Gap between bands 1 and 2 in the continuum model of graphene twisted by 1.25°

Write wave vectors in the basis of two unit moiré reciprocal vectors, the second 60° anticlockwise of the first, so that G has integer entries and K = (1/3, 1/3). In one valley and in meV, layer 1 has 375 σ·p with p = k + G + K, and layer 2 has 375 σ·p with p = k + G − K. Tunnelling from 2 to 1 is T = Σ (60 + 120 σ·n) exp(iq·r), over q = (−1/3, −1/3), (2/3, −1/3), (−1/3, 2/3), where n is q's direction turned anticlockwise by 90°. Number the bands in order as …, −1, 1, …, continuing from the bare cones. Bound Δ = min E₂(k) − max E₁(k).

Bounds, including those on ‖W‖ and |k| below, are rounded outwards (lower ones down, upper ones up). Percentages and bounds on Δ come from the printed numbers.

T is 60 times one sum of three phases on its diagonal, and 120 times two others off it, and the three sums' squared sizes add up to 9. So W, which is all of H but the kinetic term, has ‖W‖ ≤ 3√(60² + 120²) ≤ 403.

H has no lowest level, so a truncated matrix A gives no bound by itself. In the window |E| < 170, and for |k| ≤ 0.578, an omitted wave keeps a margin d = 375(|G ± K| − 0.578) − 403 − 170. If every d is positive, the omitted block of H − E has an inverse between ±1/d, even while W is being switched on. So by the Schur complement, with N states kept, bands 1 and 2 lie between levels N/2 + 1 and N/2 + 2 of A − R and the same levels of A + R, where R = Σ W|p⟩⟨p|W/d over the omitted states. A bound counts only if it falls inside the window. Where a coarse search puts the edges:

states | least d | E₁ at Γ, in A | certified | E₂ at (0, 1/12), in A | certified
24 | 375(√(7/3) − 0.578) − 573 ≈ −217 | 7.90 | no bound | 81.25 | no bound
48 | 375(√(13/3) − 0.578) − 573 ≈ −9 | 7.70 | no bound | 80.08 | no bound
108 | 375(√(25/3) − 0.578) − 573 ≈ 293 | 7.780 | [7.775, 7.785] | 80.046 | [80.042, 80.051]

In A, E₁ is too low with 48 states and too high with 24 states, and E₂ is too high with 24 or 48 states. Threefold rotations leave 1/3 of the zone, a polygon with corners Γ = (0, 0), M′ = (1/2, −1/2), M = (0, 1/2), K′ = (2/3, −1/3) and K = (1/3, 1/3).

k | bare cones | E₁ | E₂
Γ | 217, 217 | [7.7, 7.8] | [84.0, 84.1]
M′ | 108, 108 | [2.8, 2.9] | [139.8, 140.0]
K | 0, 217 | [−0.1, 0.1] | [146.0, 146.3]
K′ | 0, 217 | [−0.1, 0.1] | [146.0, 146.3]

A is affine in k. On a triangle, the top Ritz value of A + R in the centre's states up to band 1 is convex, and so greatest at a corner. Six triangles give E₁ ≤ 36.7:

corners | top Ritz value there
Γ, M, (1/6, 1/6) | 29.2, 20.6, 8.2
Γ, (1/3, −1/6), K | 36.7, 14.6, 34.6
Γ, M′, (1/3, −1/6) | 29.2, 20.6, 8.2
(1/6, 1/6), M, K | 9.6, 12.0, 7.1
(1/3, −1/6), M′, K′ | 9.6, 12.0, 7.1
(1/3, −1/6), K′, K | 13.6, 17.8, 32.7

For E₂, add to A − R a large multiple of the projector on the centre's states up to band 1. By its rank, the least eigenvalue is still at most the level that bounds E₂. That is concave, and so least at a corner. Six triangles give E₂ ≥ 46.4:

corners | least eigenvalue there
Γ, M, (1/6, 1/6) | 47.2, 122.0, 100.3
Γ, (1/3, −1/6), K | 46.4, 85.5, 119.8
Γ, M′, (1/3, −1/6) | 47.2, 122.0, 100.3
(1/6, 1/6), M, K | 99.7, 129.2, 141.0
(1/3, −1/6), M′, K′ | 99.7, 129.2, 141.0
(1/3, −1/6), K′, K | 96.3, 127.6, 110.1

Conversely, E₁ ≥ 7.775 at Γ and E₂ ≤ 80.051 at (0, 1/12), so Δ ≤ 72.276. The slack is the distance to that, as a share of its size. Now bisect the worst cell repeatedly, each half keeping its parent's bound if that is better.

triangles | max E₁ ≤ | min E₂ ≥ | Δ ≥ | slack | time
6 + 6 | 36.7 | 46.4 | 9.7 | 87% | 0.2 s
24 + 24 | 12.0 | 78.5 | 66.5 | 8.0% | 1.2 s
100 + 100 | 7.84 | 80.00 | 72.16 | 0.16% | 5.1 s

So 72.16 ≤ Δ ≤ 72.276 meV. Discarding the cells whose bounds rule them out puts the maximum within 0.2 of Γ and the minimum within 0.057 of (0, 5/64), up to symmetry.